Quantum bond vibrations in a C₁₃H₇⁺ skeleton with two four-membered rings, one five-membered ring and one six-membered ring

In a Su–Schrieffer–Heeger model without Coulomb terms, 12 π electrons in all, each of spin ½, move on 13 carbon atoms, bonded along 1–2–3–4–5–6–7–8–9–10–11–6, 1–4, 3–7, 9–13–12–10. The one-electron matrix h has −t on each of the 16 bonds, and each t is the coordinate of its own untruncated oscillator, with the potential (t − 1)²/κ and the quantum ω. In units of an unstrained bond's hopping, κ = 0.6 and ω = 0.1. Enclose the ground energy E, counted from the free oscillators' zero-point energy.

Bounds are rounded outwards (lower ones down, upper ones up), and both terms of a bond's energy are rounded so as to lower it. The tables' gaps come from the printed numbers.

At t = 1, det(x + h) = x(x¹² − 16x¹⁰ + 91x⁸ − 2x⁷ − 222x⁶ + 12x⁵ + 225x⁴ − 12x³ − 79x² + 2x + 7). The occupied Hückel levels are −2.558, −2.214, −1.519, −1.252, −0.694, −0.373, which before rounding give −17.221. A Lewis structure that doubles 2–3, 4–5, 6–11, 7–8, 9–13, 10–12, at t = 1.6, gives E ≤ −6·2.6 = −15.6.

At any geometry the electrons' energy is at least −tr|X| − μ, with X = h − μ, and tr|X| ≤ tr(A + XA⁻¹X)/2 for every matrix A > 0. That is quadratic in the t's, so H lies above a set of softened harmonic oscillators. For μ = 0 and a diagonal A, each atom adds −A/2. A bond gains −ct², with c the mean of 1/A on its two atoms, and its ground energy is −c/(1 − κc) + (ω/2)(√(1 − κc) − 1).
A = 2.2, as in McClelland's bound, gives E ≥ −13·1.1 − 16(0.625 + 0.0074) = −24.4184. Better, take A = 2 on the seven atoms with two bonds and 2.4 on the six atoms with three bonds:
two bonds of type 2–2: c = 1/2, 1 − κc = 7/10, energy −0.7143 − 0.0082
ten bonds of type 2–3: c = 11/24, 1 − κc = 29/40, energy −0.6322 − 0.0075
four bonds of type 3–3: c = 5/12, 1 − κc = 3/4, energy −0.5556 − 0.0067
So E ≥ −(7·2 + 6·2.4)/2 − 2·0.7225 − 10·0.6397 − 4·0.5623 = −24.2912.

From above, relaxing the bonds to t = 1 + κp, with p the bond order, moves the levels to −3.36, −2.88, −1.98, −1.74, −1.05, −0.73, at an elastic cost of 3.164. From the unrounded levels, that determinant gives E ≤ −20.314, and mixing in states with one phonon and one electron–hole pair gives E ≤ −20.368 (20 ms). The unrounded levels' HOMO–LUMO gap goes from 0.373 to 0.854. The tables give upper minus lower bound relative to the upper bound's gain over Hückel, here 3.147. The choice A = |X|, with μ at the Fermi level, makes the inequality exact at one geometry. At the relaxed one its diagonal is 1.59, 1.65, 1.87, 1.97, 1.74, 2.06, 2.08, 1.77, 1.99, 1.98, 1.78, 1.66, 1.65. The first two rows are worked above, and each later bound is a separate certificate with a full matrix A.
A | E ≥ | gap
a number | −24.4184 | 129%
by number of bonds | −24.2912 | 125%
|X| with every t ≈ 1.32 | no bound: the oscillators are unstable | undefined
|X| at the relaxed geometry | −20.580 | 6.7%
optimized (30 ms) | −20.569 | 6.4%

At the relaxed geometry the comparison potential touches the true one and is convex, so for classical nuclei that geometry is the global minimum (to 10⁻⁶ in energy). The optimized A leaves frequencies of 0.38, 0.42, 0.62, 0.63, 0.65, 0.66, 0.68, 0.68, 0.70, 0.72, 0.76, 0.78, 0.82, 0.84, 0.87, 0.87 times ω. Against the determinant it loses 0.255, 3.5% of that in the potential's minimum and 96.5% in zero-point energy, while the phonon admixture gains 0.054. Uncertified:
bonds | Hückel p | relaxed t | mean t in the lower bound
1–2 | 0.54 | 1.32 | 1.34
1–4 | 0.56 | 1.36 | 1.33
2–3 | 0.59 | 1.39 | 1.36
3–4 | 0.20 | 1.06 | 1.09
3–7 | 0.62 | 1.36 | 1.35
4–5 | 0.71 | 1.43 | 1.43
5–6 | 0.53 | 1.32 | 1.31
6–7 | 0.47 | 1.30 | 1.29
6–11 | 0.55 | 1.31 | 1.31
7–8 | 0.49 | 1.28 | 1.29
8–9 | 0.76 | 1.48 | 1.46
9–10 | 0.41 | 1.26 | 1.24
9–13 | 0.33 | 1.14 | 1.16
10–11 | 0.71 | 1.46 | 1.44
10–12 | 0.36 | 1.15 | 1.17
12–13 | 0.78 | 1.53 | 1.50

one change | range of relaxed t | E ≥, relaxed A | E ≥, optimized A | E ≤ | gap
ω = 0.03 | as above | −20.395 | −20.393 | −20.331 | 2.0%
ω = 0.3 | as above | −21.109 | −21.033 | −20.459 | 18%
ω = 0.5 | as above | −21.638 | −21.456 | −20.534 | 28%
ω = 1 | as above | −22.961 | −22.406 | −20.680 | 50%
κ = 0.1 | 1.02 to 1.08 | −17.784 | −17.783 | −17.738 | 8.7%
κ = 0.2 | 1.03 to 1.16 | −18.344 | −18.341 | −18.258 | 8.0%
κ = 0.3 | 1.04 to 1.25 | −18.903 | −18.898 | −18.781 | 7.5%
κ = 1.2 | 1.02 to 2.12 | unstable | −23.960 | −23.607 | 5.5%
κ = 1.5 | 0.97 to 2.41 | unstable | −25.699 | −25.251 | 5.6%